Enclosing the natural occupation numbers of p-cresol

p-Cresol, C₇H₈O, has the SMILES Cc1ccc(O)cc1, whose order numbers its heavy atoms. Its heavy atoms are held planar, with these (x, y, z) in Å and their images under x → −x: C1 (0, −0.09, 2.49), C2 (0, −0.07, 0.98), C3 (0, 1.14, 0.28), C4 (0, 1.18, −1.12), C5 (0, −0.02, −1.84), O6 (0, −0.06, −3.21), C7 (0, −1.24, −1.16), C8 (0, −1.25, 0.23), H on C1 (−0.88, 0.42, 2.91), H on C1 (0, −1.12, 2.88), H on O6 (0, 0.85, −3.55). The other hydrogens lie on the outer bisectors, with C–H = 1.09 Å. π means odd in x. Ĥ is the Coulomb Hamiltonian of 8 of its 10 valence π electrons (50 electrons in all are frozen) in 8 orbitals: π₂² π₃² π₄² π₅² of Hartree–Fock (RHF) in 6-31G, and the 4 virtual π combinations closest to the STO-3G space. Its rounded integrals define a finite-basis problem, not the continuum one. Energies are in mEh, with totals counted from E(RHF) = −344.463 Eh. The Fock levels are π₂ −567 (40% on C1), π₃ −467 (20% on O6), π₄ −341, π₅ −305 (28% on C2), π₆ 229 (27% on C3), π₇ 234 (33% on C5), π₈ 450 and π₉ 677. Percentages are uncertified weights of orbitals on atoms and, below, of vectors in excitations i → a of the RHF determinant (only the largest are listed).

ψ is the lowest of 1764 ¹A′ states (in Cs), and n₁ ≥ … ≥ n₈ are the eigenvalues of its spin-summed one-electron density matrix. Given sharp floors L under its energy and β under the next level, bound them from the energies E and occupations of trial states φ: the normalized Møller–Plesset wavefunctions through a given order. Bounds are rounded outwards. Widths are taken from the printed bounds; other table entries, intermediate steps and diagnostics use unrounded values.

As an exception, sums of occupations come from their rounded bounds. The margin (±) from Weyl's inequality is rounded up.

The second ¹A′ level (46% π₅ → π₆), rounded down, is β = 174. A verified Cholesky factorization of Ĥ − β plus a rank-one term proves that only ψ lies below it (this step needs the whole matrix, and is not timed below). A converged Temple bound gives L ≈ −67.7062. By Eckart, the angle between φ and ψ has sin²θ ≤ (E − L)/(β − L). Half of any orbital's occupation is a probability, sin²α, and no measurement separates two states by more than their angle, so α moves by at most θ. By min–max this holds for each n_k.

Order 2 lies 3.9138 above L, so θ ≤ arcsin √(3.9138/241.706) ≈ 0.1276. Its n₅ = 0.0468 has α = 0.1536, so ψ's lies between 2 sin²(0.1536 − θ) and 2 sin²(0.1536 + θ), in [0.001, 0.154]. Its n₄ = 1.9541 has α = 1.4187, so ψ's lies between 2 sin²(1.4187 − θ) and 2 sin²(1.4187 + θ), in [1.847, 1.999]. Weyl's inequality with the trace distance gives only n₅ = 0.0468 ± 0.255, which does not even prove it positive. The last column divides by the uncertified true n₅ = 0.0762.
φ | dimension | ms to find φ | E − L | θ ≤ | true θ (uncertified) | n₄ of φ | of ψ | n₅ of φ | of ψ | width/n₅
RHF | 1 | <0.1 | 67.7 | 0.558 | 0.30 | 2 | [1.439, 2] | 0 | [0, 0.561] | 7.4
order 1 | 153 | 2 | 13.5 | 0.239 | 0.15 | 1.9738 | [1.760, 2] | 0.0262 | [0, 0.240] | 3.1
order 2 | 1195 | 4 | 3.91 | 0.128 | 0.081 | 1.9541 | [1.847, 1.999] | 0.0468 | [0.001, 0.154] | 2.0
order 3 | 1747 | 6 | 1.15 | 0.0690 | 0.043 | 1.9413 | [1.885, 1.979] | 0.0597 | [0.021, 0.116] | 1.2
order 4 | 1764 | 8 | 0.318 | 0.0364 | 0.022 | 1.9334 | [1.904, 1.958] | 0.0675 | [0.043, 0.097] | 0.71
order 6 | 1764 | 10 | 0.0191 | 0.00891 | 0.0050 | 1.9265 | [1.919, 1.934] | 0.0743 | [0.067, 0.082] | 0.20
order 8 | 1764 | 13 | 0.000724 | 0.00174 | 0.00080 | 1.9247 | [1.9233, 1.9261] | 0.0760 | [0.0746, 0.0773] | 0.035

With order 8's θ ≤ 0.00174:
occupation | φ's natural orbital | in φ | α | in ψ
n₁ | 96% π₂ | 1.9925 | 1.5095 | [1.99207, 1.99292]
n₂ | 98% π₃ | 1.9753 | 1.4594 | [1.9745, 1.9761]
n₃ | 49% π₄ | 1.9272 | 1.3788 | [1.9258, 1.9285]
n₄ | 51% π₄ | 1.9247 | 1.3755 | [1.9233, 1.9261]
n₅ | 94% π₆ | 0.0760 | 0.1962 | [0.0746, 0.0773]
n₆ | 94% π₇ | 0.0716 | 0.1903 | [0.0703, 0.0729]
n₇ | 98% π₈ | 0.0247 | 0.1113 | [0.0239, 0.0255]
n₈ | 98% π₉ | 0.0081 | 0.0637 | [0.00767, 0.00856]

The weak occupations, from n₅ on, add up to [0.1764, 0.1843], while 8 less the others gives [0.1763, 0.1844]. Between 0.02 and 1.98, a common rule for choosing active orbitals, lie n₂ to n₇, and provably no others. Lowering L by 0.1 would widen n₅ to [0.061, 0.093], by 1 to [0.034, 0.133] and by 10 to [0, 0.299].

Varying C5–O6 (moving its two sides rigidly), with new orbitals, order 8 gives:
C5–O6 | E − L | β − L | θ ≤ | n₄ of φ | of ψ | n₅ of φ | of ψ
1.20 Å | 0.00144 | 234 | 0.00249 | 1.9225 (π₄) | [1.9206, 1.9245] | 0.0800 (π₆) | [0.0780, 0.0820]
1.37 Å | 0.000724 | 242 | 0.00174 | 1.9247 (π₄) | [1.9233, 1.9261] | 0.0760 (π₆) | [0.0746, 0.0773]
1.50 Å | 0.000698 | 241 | 0.00171 | 1.9226 (π₅) | [1.9212, 1.9240] | 0.0776 (π₇) | [0.0762, 0.0789]
1.60 Å | 0.000805 | 239 | 0.00184 | 1.9210 (π₅) | [1.9195, 1.9224] | 0.0790 (π₇) | [0.0775, 0.0804]